Bounds on He₄H⁷⁺ (line, R = 1.25 bohr) carried over from other molecules

Two electrons move in the continuum around fixed nuclei: He(1), He(2), H, He(3) and He(4) lie on a line in that order, with spacing R, where R = 1.25. In atomic units Ĥ = h₁ + h₂ + 1/r₁₂, with h = −∇²/2 − 2/r_He(1) − 2/r_He(2) − 1/r_H − 2/r_He(3) − 2/r_He(4). Energies omit the nuclear repulsion, 2·2/1.25 + 2·4/1.25 + 2·2/2.5 + 4/2.5 + 2·4/3.75 + 4/5 ≈ 15.733. The point group is D∞h, of whose rotations about the z axis only multiples of 45° are used to sort the states. How well do certified results for other charges and sizes bound the energy E of its lowest singlet and triplet, with no new integral?

Bounds are rounded outwards (lower ones down, upper ones up), with L/κ and its weighted sum rounded down and the cost of missing charge up. Percentages come from the printed numbers.

Let another molecule have the certified lower bound L, and fit on some of these centres when enlarged κ times. Scaling gives κT − ΣZ/r + 1/r₁₂ ≥ L/κ with its charges Z, where T is the kinetic energy. Averaging over equivalent placings shares those charges out. From a library of solved molecules of comparable charge and size, a linear program picks some, with weights w that use no more repulsion than Ĥ has (Σw ≤ 1), and leave a share t = 1 − Σwκ ≥ 0 of T. If charges totalling z are missing once w is rounded down, they and tT are bounded like a hydrogenic atom, which costs z²/t for singlets and 5z²/(8t) for triplets. Then E is at least Σ wL/κ less that cost. Each row names a molecule, its charges and the centres that it is put on, and κ is the first two centres' distance here over that in the molecule (rounded up if irrational).

singlets of diatomics | L | κ | Z at He(1) | Z at He(2) | Z at H | L/κ | w
Li₂⁴⁺ (3, 3) on He(1), He(2) | −11.539 | 1.25/2 = 0.625 | 1.5 | 1.5 | 0 | −18.463 | 0.194
Be₂⁶⁺ (4, 4) on He(1), He(2) | −20.757 | 1.25/1.5 = 5/6 | 2 | 2 | 0 | −24.909 | 0.574
N₂¹²⁺ (7, 7) on He(1), H | −57.682 | 2.5/1.5 = 5/3 | 3.5 | 0 | 7 | −34.610 | 0.142
N₂¹²⁺ (7, 7) on He(1), He(3) | −57.682 | 3.75/1.5 = 2.5 | 3.5 | 3.5 | 0 | −23.073 | 0.017
N₂¹²⁺ (7, 7) on He(2), He(3) | −57.682 | 2.5/1.5 = 5/3 | 0 | 7 | 0 | −34.610 | 0.071
weighted sum |  | 2393/2400 | 1.9955 | 1.9955 | 0.994 | −25.6438 | 0.998

With z = 2·0.0045 + 2·0.0045 + 0.006 and t = 7/2400, E ≥ −25.6438 − 0.1975 = −25.8413.

singlets of up to four centres | L | κ | Z at He(1) | Z at He(2) | Z at H | L/κ | w
Be₃¹⁰⁺ (4, 4, 4) on He(1), H, He(4) | −27.140 | 2.5/1.25 = 2 | 4 | 0 | 4 | −13.570 | 0.067
He₄⁶⁺ (2, 2, 2, 2) on He(1), He(2), He(3), He(4) | −9.949 | 1.25/1.25 = 1 | 2 | 2 | 0 | −9.949 | 0.336
Li₃He⁹⁺ (3, 3, 2, 3) on He(1), He(2), He(3), He(4) | −18.365 | 1.25/1 = 1.25 | 3 | 2.5 | 0 | −14.692 | 0.192
Li₄¹⁰⁺ (3, 3, 3, 3) on He(1), He(2), He(3), He(4) | −23.162 | 1.25/0.8 = 1.5625 | 3 | 3 | 0 | −14.824 | 0.038
He₄⁶⁺ (2, 2, 2, 2) on He(1), He(2), H, He(3) | −8.660 | 1.25/2 = 0.625 | 1 | 2 | 2 | −13.856 | 0.365
weighted sum |  | 0.9975 | 1.995 | 1.996 | 0.998 | −12.6937 | 0.998

With z = 2·0.005 + 2·0.004 + 0.002 and t = 0.0025, E ≥ −12.6937 − 0.1600 = −12.8537.

singlets of up to five centres | L | κ | Z at He(1) | Z at He(2) | Z at H | L/κ | w
Li₄¹⁰⁺ (3, 3, 3, 3) on He(1), He(2), He(3), He(4) | −23.162 | 1.25/0.8 = 1.5625 | 3 | 3 | 0 | −14.824 | 1/3
H₅³⁺ (1, 1, 1, 1, 1) on He(1), He(2), H, He(3), He(4) | −3.685 | 1.25/2 = 0.625 | 1 | 1 | 1 | −5.896 | 1/30
H₅³⁺ (1, 1, 1, 1, 1) on He(1), He(2), H, He(3), He(4) | −2.800 | 1.25/3 = 5/12 | 1 | 1 | 1 | −6.720 | 0.3
He₅⁸⁺ (2, 2, 2, 2, 2) on He(1), He(2), H, He(3), He(4) | −13.269 | 1.25/1.25 = 1 | 2 | 2 | 2 | −13.269 | 1/3
weighted sum |  | 1 | 2 | 2 | 1 | −11.5769 | 1

No charge is missing, so E ≥ −11.5769. From above, the library's best singlet trial function for this shape, that of He₃H₂⁶⁺ (2, 2, 1, 2, 1) on He(1), He(2), H, He(3), He(4), with κ = 5/6, has T ≤ 3.732, 1/r₁₂ ≤ 0.392 and Σ1/r ≥ 1.291 at He(1), 2.225 at He(2), 1.385 at H, 2.037 at He(3) and 0.794 at He(4), so E ≤ 3.732/(5/6)² + (0.392 − 2·1.291 − 2·2.225 − 1.385 − 2·2.037 − 2·0.794)/(5/6) ≤ −11.050.

triplets of diatomics | L | κ | Z at He(1) | Z at He(2) | Z at H | L/κ | w
Li₂⁴⁺ (3, 3) on He(1), He(2) | −11.508 | 1.25/2 = 0.625 | 1.5 | 1.5 | 0 | −18.413 | 0.617
BLi⁶⁺ (5, 3) on He(1), H | −19.815 | 2.5/2.5 = 1 | 2.5 | 0 | 3 | −19.815 | 0.01
N₂¹²⁺ (7, 7) on He(1), He(2) | −65.329 | 1.25/0.8 = 1.5625 | 3.5 | 3.5 | 0 | −41.811 | 0.161
N₂¹²⁺ (7, 7) on He(1), H | −57.681 | 2.5/1.5 = 5/3 | 3.5 | 0 | 7 | −34.609 | 0.138
N₂¹²⁺ (7, 7) on He(2), He(3) | −57.681 | 2.5/1.5 = 5/3 | 0 | 7 | 0 | −34.609 | 0.072
weighted sum |  | 0.9971875 | 1.997 | 1.993 | 0.996 | −25.5585 | 0.998

With z = 2·0.003 + 2·0.007 + 0.004 and t = 0.0028125, E ≥ −25.5585 − 0.1280 = −25.6865.

triplets of up to four centres | L | κ | Z at He(1) | Z at He(2) | Z at H | L/κ | w
Be₃¹⁰⁺ (4, 4, 4) on He(1), H, He(4) | −26.610 | 2.5/1.25 = 2 | 4 | 0 | 4 | −13.305 | 0.025
Li₃He⁹⁺ (3, 3, 2, 3) on He(1), He(2), He(3), He(4) | −18.131 | 1.25/1 = 1.25 | 3 | 2.5 | 0 | −14.505 | 0.482
He₄⁶⁺ (2, 2, 2, 2) on He(1), He(2), H, He(3) | −8.578 | 1.25/2 = 0.625 | 1 | 2 | 2 | −13.725 | 0.137
Li₃He⁹⁺ (3, 3, 2, 3) on He(2), H, He(3), He(4) | −20.178 | 1.25/1 = 1.25 | 1.5 | 2.5 | 3 | −16.143 | 0.206
weighted sum |  | 0.995625 | 1.992 | 1.994 | 0.992 | −12.5299 | 0.85

With z = 2·0.008 + 2·0.006 + 0.008 and t = 0.004375, E ≥ −12.5299 − 0.1852 = −12.7151.

triplets of up to five centres | L | κ | Z at He(1) | Z at He(2) | Z at H | L/κ | w
Li₄¹⁰⁺ (3, 3, 3, 3) on He(1), He(2), He(3), He(4) | −23.150 | 1.25/0.8 = 1.5625 | 3 | 3 | 0 | −14.816 | 1/3
H₅³⁺ (1, 1, 1, 1, 1) on He(1), He(2), H, He(3), He(4) | −3.633 | 1.25/2 = 0.625 | 1 | 1 | 1 | −5.813 | 1/30
H₅³⁺ (1, 1, 1, 1, 1) on He(1), He(2), H, He(3), He(4) | −2.789 | 1.25/3 = 5/12 | 1 | 1 | 1 | −6.694 | 0.3
He₅⁸⁺ (2, 2, 2, 2, 2) on He(1), He(2), H, He(3), He(4) | −13.024 | 1.25/1.25 = 1 | 2 | 2 | 2 | −13.024 | 1/3
weighted sum |  | 1 | 2 | 2 | 1 | −11.4820 | 1

No charge is missing, so E ≥ −11.4820. From above, the library's best triplet trial function for this shape, that of He₃H₂⁶⁺ (2, 2, 1, 2, 1) on He(1), He(2), H, He(3), He(4), with κ = 5/6, has T ≤ 3.933, 1/r₁₂ ≤ 0.324 and Σ1/r ≥ 1.236 at He(1), 2.116 at He(2), 1.338 at H, 2.248 at He(3) and 0.850 at He(4), so E ≤ 3.933/(5/6)² + (0.324 − 2·1.236 − 2·2.116 − 1.338 − 2·2.248 − 2·0.850)/(5/6) ≤ −11.033.

Solving this system directly shows the losses. In brackets is each bound's distance from the direct upper bound, relative to the ionization energy (the ion's ground energy, from a separate trial function, less this level's upper bound: −5.901 + 11.307 = 5.406 for ¹Σg⁺, −5.901 + 11.285 = 5.384 for ³Σu⁺):

spin | direct enclosure | direct, without electron repulsion | carried lower bounds | carried upper bound
singlet | [−11.307355, −11.307190] | −11.818 (9.4%) | −25.8413 (269%), −12.8537 (29%), −11.5769 (5.0%) | −11.050 (4.8%)
triplet | [−11.2852783, −11.2852291] | −11.667 (7.1%) | −25.6865 (267%), −12.7151 (27%), −11.4820 (3.7%) | −11.033 (4.7%)